Building a superpotential for the Morse potential in two dimensions, one function at a time

In the continuum in two dimensions, H = −∇² + V(r) (ħ = 1, mass ½), with V(r) = 300(2e^(−2r) − 2e^(−r)). Bound the lowest level E with m = 0 and with |m| = 1 by factorizing H. Errors are relative to the binding energy.

Bounds are rounded outwards (lower ones down, upper ones up). Errors come from the printed numbers, unless stated otherwise.

For m = 0 and any φ(r), let A = d/dr − 1/(2r) + φ. On reduced radial functions H = A†A + L, where L = V + φ′ + φ/r − φ², so E ≥ inf L (Barta), as A†A ≥ 0. If the solution of Au = 0 has a finite norm and energy, it gives the upper bound ⟨L⟩. Maximizing inf L is a convex problem. Of 27 candidate terms, each step adds the one that does best and can be rounded and proved in interval arithmetic, with near ties going to the shorter formula. A few of the others, picked by rank, are compared with it, using unrounded and uncertified optima. The tables give each step's bounds, L at a few radii, and the time to round and prove the lower bound. Errors are measured from the middle of the node count's interval.

1. Alone, r/√(4 + r²) leaves an error of 6.9%. Using r/(4 + r²) instead would make it about the same, and using r e^(−0.25r²) instead would make it about the same. With φ = 4r/√(4 + r²), L = 8/√(4 + r²) − 16r²/(4 + r²) − 4r²/(4 + r²)^(3/2) − 600e^(−r) + 600e^(−2r) ≥ −148.2, tightest at r ≈ 0.71. Here u = √r exp(−4√(4 + r²)).
2. Adding r e^(−4r²) removes 81% of the error. That gain would be 95% as large with r/(0.04 + r²), under 1% with 1/√r and under 1% with a constant. With φ = 6.7r/√(4 + r²) − 18.5r e^(−4r²), L = 13.4/√(4 + r²) − 44.89r²/(4 + r²) − 6.7r²/(4 + r²)^(3/2) − 600e^(−r) + 600e^(−2r) − 37e^(−4r²) + 148r²e^(−4r²) + 247.9r²e^(−4r²)/√(4 + r²) − 342.25r²e^(−8r²) ≥ −140.4, tightest at r ≈ 0.45 and 0.88. Here u = √r exp(−6.7√(4 + r²) − 2.3125e^(−4r²)).
3. Adding r/(0.04 + r²) removes 53% of the error. That gain would be 90% as large with r/√(0.04 + r²), under 1% with 1/√r and under 1% with a constant. With φ = 11r/√(4 + r²) − 7r e^(−4r²) − 1.97r/(0.04 + r²), φ′ = 44/(4 + r²)^(3/2) + (56r² − 7)e^(−4r²) + 49.25(1 + 5r)(5r − 1)/(1 + 25r²)² and L ≥ −139.45, tightest at r ≈ 0.84.

A validated node count gives −138.6086 < E < −138.6085.
step | lower | error | upper | error | L(0.2) | L(0.53) | L(0.74) | L(0.96) | L(1) | time
1 | −148.2 | 6.9% | −128 | 7.7% | −85.2 | −142.6 | −148.1 | −141.5 | −139.5 | 20 ms
2 | −140.4 | 1.3% | −138.10 | 0.37% | −115.1 | −139.7 | −139.5 | −139.8 | −139.2 | 40 ms
3 | −139.45 | 0.61% | −138.522 | 0.062% | −138.04 | −138.67 | −139.15 | −138.90 | −138.44 | 80 ms

Refitting without one term multiplies the final unrounded error by 4.3 (r/√(4 + r²)), 2.6 (r e^(−4r²)) and 2.2 (r/(0.04 + r²)). At step 3 the dual optimum (uncertified), the lowest-energy distribution that these terms can't rule out, puts probabilities 0.13 and 0.87 at r ≈ 0.32 and 0.83. Its ⟨r⟩ ≈ 0.764 and ⟨V⟩ ≈ −144 compare with the true 0.749 and −144.

For |m| = 1, L = V + φ′ + 3φ/r − φ².

1. Alone, r/√(4 + r²) leaves an error of 4.8%. Using r/(4 + r²) instead would make it 1.1 times as large, and using r e^(−0.25r²) instead would make it 1.1 times as large. With φ = 7r/√(4 + r²), L = 28/√(4 + r²) − 49r²/(4 + r²) − 7r²/(4 + r²)^(3/2) − 600e^(−r) + 600e^(−2r) ≥ −142.9, tightest at r ≈ 0.76. Here u = r^(3/2) exp(−7√(4 + r²)).
2. Adding r e^(−4r²) removes 79% of the error. That gain would be 74% as large with r/(0.04 + r²). With φ = 8.5r/√(4 + r²) − 13.7r e^(−4r²), L = 34/√(4 + r²) − 72.25r²/(4 + r²) − 8.5r²/(4 + r²)^(3/2) − 600e^(−r) + 600e^(−2r) − 54.8e^(−4r²) + 109.6r²e^(−4r²) + 232.9r²e^(−4r²)/√(4 + r²) − 187.69r²e^(−8r²) ≥ −137.7, tightest at r ≈ 0.44 and 0.88. Here u = r^(3/2) exp(−8.5√(4 + r²) − 1.7125e^(−4r²)).
3. Adding r e^(−r²) removes 55% of the error. That gain would be 98% as large with r e^(−2r). With φ = 11.7r/√(4 + r²) − 10.5r e^(−4r²) − 3r e^(−r²), φ′ = 46.8/(4 + r²)^(3/2) + (84r² − 10.5)e^(−4r²) + (6r² − 3)e^(−r²) and L ≥ −136.92, tightest at r ≈ 0.89 and ∞.

A validated node count gives −136.2927 < E < −136.2926.
step | lower | error | upper | error | L(0.3) | L(0.56) | L(0.77) | L(0.99) | L(1) | time
1 | −142.9 | 4.8% | −133.3 | 2.2% | −102.5 | −137.3 | −142.9 | −137.8 | −137.4 | 20 ms
2 | −137.7 | 1.0% | −136.02 | 0.20% | −132.4 | −136.7 | −137.2 | −136.8 | −136.7 | 50 ms
3 | −136.92 | 0.46% | −136.241 | 0.038% | −128.34 | −136.76 | −136.70 | −136.64 | −136.58 | 90 ms

These factorizations alone put the excitation energy between 1.6 and 3.3.